Rydberg blockade on a 27-site patch of the kagome lattice, at detuning Δ = 1.5

27 atoms sit on a triangular grid of spacing 1 (dots are empty):
 .   .   1   2   .   .   .   .
   .   3   .   4   .   .   .
 5   6   7   8   9  10  11  12
   .   .  13   .  14   .  15
16  17  18  19  20  21  22  23
   .  24   .  25   .   .   .
 .   .  26  27   .   .   .   .
A radius of 2.3 blockades 118 pairs. No such pair may be doubly excited. In units of half the Rabi frequency, H = −Σ σˣᵢ − Δk on the allowed configurations, where k counts excited atoms and Δ = 1.5. Bound the lowest energy E₀.

Bounds, including those on Hψ/ψ, ⟨k⟩ and the cliques' levels, are rounded outwards (lower ones down, upper ones up). Widths come from the printed bounds.

Keeping the blockade only inside the cliques {1,2,3,4,7,8}, {5,6,16,17}, {9,10,14,20,21}, {11,12,15,22,23}, {13}, {18,19,24,25,26,27} enlarges the space, which can only lower the energy. Each clique is then a superatom whose drive grows as √size, with lowest level −(1.5 + √(2.25 + 4×6))/2 > −3.312, −(1.5 + √(2.25 + 4×5))/2 > −3.109, −(1.5 + √(2.25 + 4×4))/2 > −2.887 and −(1.5 + √(2.25 + 4×1))/2 = −2, so E₀ ≥ −2×3.312 − 2×3.109 − 2.887 − 2 = −17.729.

Off-diagonal elements are ≤ 0, so E₀ ≥ min Hψ/ψ for any ψ > 0 (Barta). The N(k) configurations with k excitations leave at most F(k) atoms free to be excited. Take ψ = 0.67ᵏ. Then Hψ/ψ (last column) is lowest for an excited set that leaves the most free:
k | N | such a set | its free atoms | F | −k/0.67 − 1.5k − 0.67F ≥
0 | 1 | {} | {1…27} | 27 | −18.09
1 | 27 | {5} | {1,2,4,8…15,18…27} | 21 | −17.07
2 | 233 | {1,5} | {9…15,18…27} | 17 | −17.38
3 | 781 | {1,5,12} | {9,13,14,18,19,20,21,24,25,26,27} | 11 | −16.35
4 | 952 | {1,5,10,23} | {13,18,19,24,25,26,27} | 7 | −16.67
5 | 320 | {1,5,10,13,23} | {26,27} | 2 | −16.31
6 | 16 | {1,5,10,13,23,26} | {} | 0 | −17.96
So this ψ gives E₀ ≥ −18.09. From above, ψ = 0.65ᵏ weights the rows by N×0.4225ᵏ ≈ 1, 11.4, 41.6, 58.9, 30.3, 4.31, 0.0910. The unrounded weights give ⟨k⟩ ≥ 2.809, so E₀ ≤ −(1.5 + 2/0.65)⟨k⟩ ≤ −12.85.

Now let ψ be any function of k. Barta gives E₀ ≥ −16.65 if every ratio r(k) = ψ(k+1)/ψ(k) has F(k)r(k) ≤ 16.65 − 1.5k − k/r(k−1). Rounding each down:
  r(0) = 16.65/27 → 0.616
  r(1) = (16.65 − 1.5 − 1/0.616)/21 → 0.644
  r(2) = (16.65 − 3 − 2/0.644)/17 → 0.62
  r(3) = (16.65 − 4.5 − 3/0.62)/11 → 0.664
  r(4) = (16.65 − 6 − 4/0.664)/7 → 0.66
  r(5) = (16.65 − 7.5 − 5/0.66)/2 → 0.787
and finally 16.65 − 9 − 6/0.787 ≈ 0.026 ≥ 0. This is a tridiagonal eigenproblem with squared off-diagonals (k+1)F(k) = 27, 42, 51, 44, 35, 12. Rayleigh's upper bound replaces F(k) by its mean (k+1)N(k+1)/N(k), giving 27, 2²×233/27 ≈ 34.5, 3²×781/233 ≈ 30.2, 4²×952/781 ≈ 19.5, 5²×320/952 ≈ 8.40, 6²×16/320 ≈ 1.80.

Or each excited atom brings its own factor:
atoms | neighbours | factor | true occupation ≈
5, 16 | 5: {3,6,7,16,17} | 0.8 | 0.32
12, 23 | 12: {10,11,15,22,23} | 0.8 | 0.28
1, 26 | 1: {2,3,4,6,7,8} | 0.76 | 0.32
2, 27 | 2: {1,3,4,7,8,9} | 0.76 | 0.27
15 | 15: {10,11,12,14,21,22,23} | 0.49 | 0.04
3, 24 | 3: {1,2,4…8,13} | 0.57 | 0.03
11, 22 | 11: {9,10,12,14,15,21,22,23} | 0.49 | 0.03
4, 25 | 4: {1,2,3,7,8,9,10,13,14} | 0.55 | 0.03
6, 17 | 6: {1,3,5,7,8,13,16,17,18} | 0.6 | 0.02
10, 21 | 10: {4,8,9,11,12,14,15,20,21,22} | 0.75 | 0.20
9, 20 | 9: {2,4,7,8,10,11,13,14,19,20,21} | 0.6 | 0.05
7, 18 | 7: {1…6,8,9,13,17,18,19} | 0.37 | 0.01
14 | 14: {4,8,9,10,11,13,15,19,20,21,22,25} | 0.4 | 0.04
8, 19 | 8: {1,2,3,4,6,7,9,10,13,14,18,19,20} | 0.29 | 0.01
13 | 13: {3,4,6,7,8,9,14,17,18,19,20,24,25} | 0.97 | 0.38
Of the 2330 configurations, none is worse than the first of these three:
  none excited, all free: −4×0.76 − 2×0.57 − 2×0.55 − 4×0.8 − 4×0.6 − 2×0.37 − 2×0.29 − 2×0.75 − 3×0.49 − 0.97 − 0.4 ≥ −16.540
  {3,10,16,19,23} excited, none free: −7.5 − 1/0.57 − 1/0.75 − 2/0.8 − 1/0.29 ≥ −16.536
  {2,5,12,14,18} excited, none free: −7.5 − 1/0.76 − 2/0.8 − 1/0.4 − 1/0.37 ≥ −16.519
So E₀ ≥ −16.540, against −18.09 with one factor.

Barta's and Rayleigh's bounds, each optimized separately, with parameters counted after symmetry and widths relative to the 4.7374 that driving provably gains below −9:
  ψ(k), from the two tridiagonal eigenvalues (6 parameters): [−16.6443, −12.9722], 78%
  a factor per excited atom (15 parameters, 0.1 s): [−16.5027, −13.5578], 62%
  × a function of k (20 parameters): [−15.5723, −13.6043], 42%
  × a factor per free atom (35 parameters, 0.2 s): [−14.1744, −13.7274], 9.4%
  × pair factors at distance 2 in the blockade graph (101 parameters, 2 s): [−13.9255, −13.7334], 4.1%
  eigenvector (all 2330 configurations): [−13.7375, −13.7374]

Elsewhere ψ(k) gives [−5.32, −4.79] at Δ = −4, [−11.88, −9.44] at Δ = 0, [−18.56, −14.56] at Δ = 2 and [−120.61, −120.09] at Δ = 20. For large Δ the ends approach −6Δ − 12/Δ and −6Δ − 1.80/Δ.